Three quarks of masses 5, 5 and 8 with linear forces alone

In the 3D continuum (ħ = 1), with no exchange symmetry imposed, H = p₁²/10 + p₂²/10 + p₃²/16 + Σ rᵢⱼ. Bound the lowest energy E at zero total momentum.

Final and intermediate bounds are rounded outwards (lower ones down, upper ones up), with their coefficients rounded in the safe direction. Gaps come from the printed numbers.

1. Sharing the kinetic energy. Each of these momenta is conjugate to its pair's separation, and is squared using p₁ + p₂ + p₃ = 0:
k₁₂ = p₁/2 − p₂/2, k₁₂² = p₁²/2 + p₂²/2 − p₃²/4
k₁₃ = 0.6p₁ − 0.4p₃, k₁₃² = 0.6p₁² − 0.24p₂² + 0.4p₃²
k₂₃ = 0.6p₂ − 0.4p₃, k₂₃² = −0.24p₁² + 0.6p₂² + 0.4p₃²
The kinetic energy is at least 23k₁₂²/196 + 45k₁₃²/392 + 45k₂₃²/392, term by term:
p₁²: (1/2)(23/196) + 0.6·(45/392) − 0.24·(45/392) = 0.1
p₂²: (1/2)(23/196) − 0.24·(45/392) + 0.6·(45/392) = 0.1
p₃²: −(1/4)(23/196) + 0.4·(45/392) + 0.4·(45/392) = 1/16

2. The pairs. H is at least the sum of three pair Hamiltonians, each its ak² plus its potential. If φu > 0 and Q = r(h − ε)(φu)/φ ≥ 0, then h ≥ ε, by Barta's inequality. The polynomial u is the series solution of Q = 0, cut off and rounded down.
As 23/196 ≥ 1/8.53, pair 12 is at least h/8.53, with h = −∇² + 8.53r.
ε = 9.49, φ = exp(−4r): Q = −ru″ − (2 − 8r)u′ + (8 − 25.49r + 8.53r²)u.
Then u = 1 + 4r + 6.41r² + 5.03r³ gives Q ≥ 0.05r + 0.05r² + 31.68r³ − 73.54r⁴ + 42.90r⁵ ≥ 0, as 73.54² ≤ 4·31.68·42.90.
As 45/392 ≥ 1/8.72, pairs 13 and 23 are each at least h/8.72, with h = −∇² + 8.72r.
ε = 9.63, φ = exp(−4r): Q = −ru″ − (2 − 8r)u′ + (8 − 25.63r + 8.72r²)u.
Then u = 1 + 4r + 6.39r² + 4.96r³ gives Q ≥ 0.03r + 0.04r² + 29.82r³ − 71.41r⁴ + 43.25r⁵ ≥ 0, as 71.41² ≤ 4·29.82·43.25.
So E ≥ 9.49/8.53 + 9.63/8.72 + 9.63/8.72 ≥ 3.321.

3. A Gaussian. Take ψ = exp(−(2r₁₂² + 3r₁₃² + 3r₂₃²)/2), and read its coefficients as conductances, with Laplacian
L = [5, −2, −3; −2, 5, −3; −3, −3, 6].
With node 3 grounded, its inverse is [5, 2; 2, 5]/21.
The resistances Rᵢⱼ are 6 (12), 5 (13) and 5 (23), over 21. Each component of rᵢⱼ has the variance Rᵢⱼ/2, so ⟨r⟩ = 2√(R/π) and ⟨1/r⟩ = 2/√(πR), while ⟨pᵢ²⟩ = 3Lᵢᵢ/2. The kinetic energy is (3/4)(5/5 + 5/5 + 6/8) = 33/16, and Σ⟨r⟩ = 2(√6 + √5 + √5)/√(21π) ≤ 1.7044.

4. The upper bound. Stretching that state by t gives ⟨H⟩ ≤ 33/(16t²) + 1.7044t. At t = 1.34, E ≤ 3.433.

Result: 3.321 ≤ E ≤ 3.433. The gap is 9.7% of the trial state's kinetic energy, (33/16)/1.34² ≈ 1.15. Exact pair levels, which guided each ε, would give 3.416, and a basis of Gaussians gives 3.423 (both uncertified).

Second case. With no exchange symmetry imposed, H = p₁²/10 + p₂²/10 + p₃²/16 + Σ (rᵢⱼ − 1/(10rᵢⱼ)).

1. Sharing the kinetic energy. As in the last case.

2. The pairs.
As 23/196 ≥ 1/8.53, pair 12 is at least h/8.53, with h = −∇² − 0.853/r + 8.53r.
ε = 8.03, φ = exp(−4.1r): Q = −ru″ − (2 − 8.2r)u′ + (7.347 − 24.84r + 8.53r²)u.
Then u = 1 + 3.673r + 5.377r² + 3.748r³ gives Q ≥ 0.001 + 0.002131r + 0.004299r² + 17.503r³ − 47.235r⁴ + 31.970r⁵ ≥ 0, as 47.235² ≤ 4·17.503·31.970.
As 45/392 ≥ 1/8.72, pairs 13 and 23 are each at least h/8.72, with h = −∇² − 0.872/r + 8.72r.
ε = 8.06, φ = exp(−4.1r): Q = −ru″ − (2 − 8.2r)u′ + (7.328 − 24.87r + 8.72r²)u.
Then u = 1 + 3.66r + 5.32r² + 3.66r³ gives Q ≥ 0.008 + 0.04248r + 0.00876r² + 16.46r³ − 44.64r⁴ + 31.91r⁵ ≥ 0, as 44.64² ≤ 4·16.46·31.91.
So E ≥ 8.03/8.53 + 8.06/8.72 + 8.06/8.72 ≥ 2.790.

3. A Gaussian. Take ψ = exp(−(2r₁₂² + 3r₁₃² + 3r₂₃²)/2), and read its coefficients as conductances, with Laplacian
L = [5, −2, −3; −2, 5, −3; −3, −3, 6].
With node 3 grounded, its inverse is [5, 2; 2, 5]/21.
The resistances Rᵢⱼ are 6 (12), 5 (13) and 5 (23), over 21. The kinetic energy is (3/4)(5/5 + 5/5 + 6/8) = 33/16, Σ⟨1/r⟩ = 2√(21/π)·(1/√6 + 1/√5 + 1/√5) ≥ 6.7359, and Σ⟨r⟩ = 2(√6 + √5 + √5)/√(21π) ≤ 1.7044.

4. The upper bound. Stretching that state by t gives ⟨H⟩ ≤ 33/(16t²) + 1.7044t − 0.67359/t. At t = 1.24, E ≤ 2.912.

Result: 2.790 ≤ E ≤ 2.912. The gap is 9.1% of the trial state's kinetic energy, (33/16)/1.24² ≈ 1.34. Exact pair levels would give 2.876, and a basis of Gaussians gives 2.889 (both uncertified).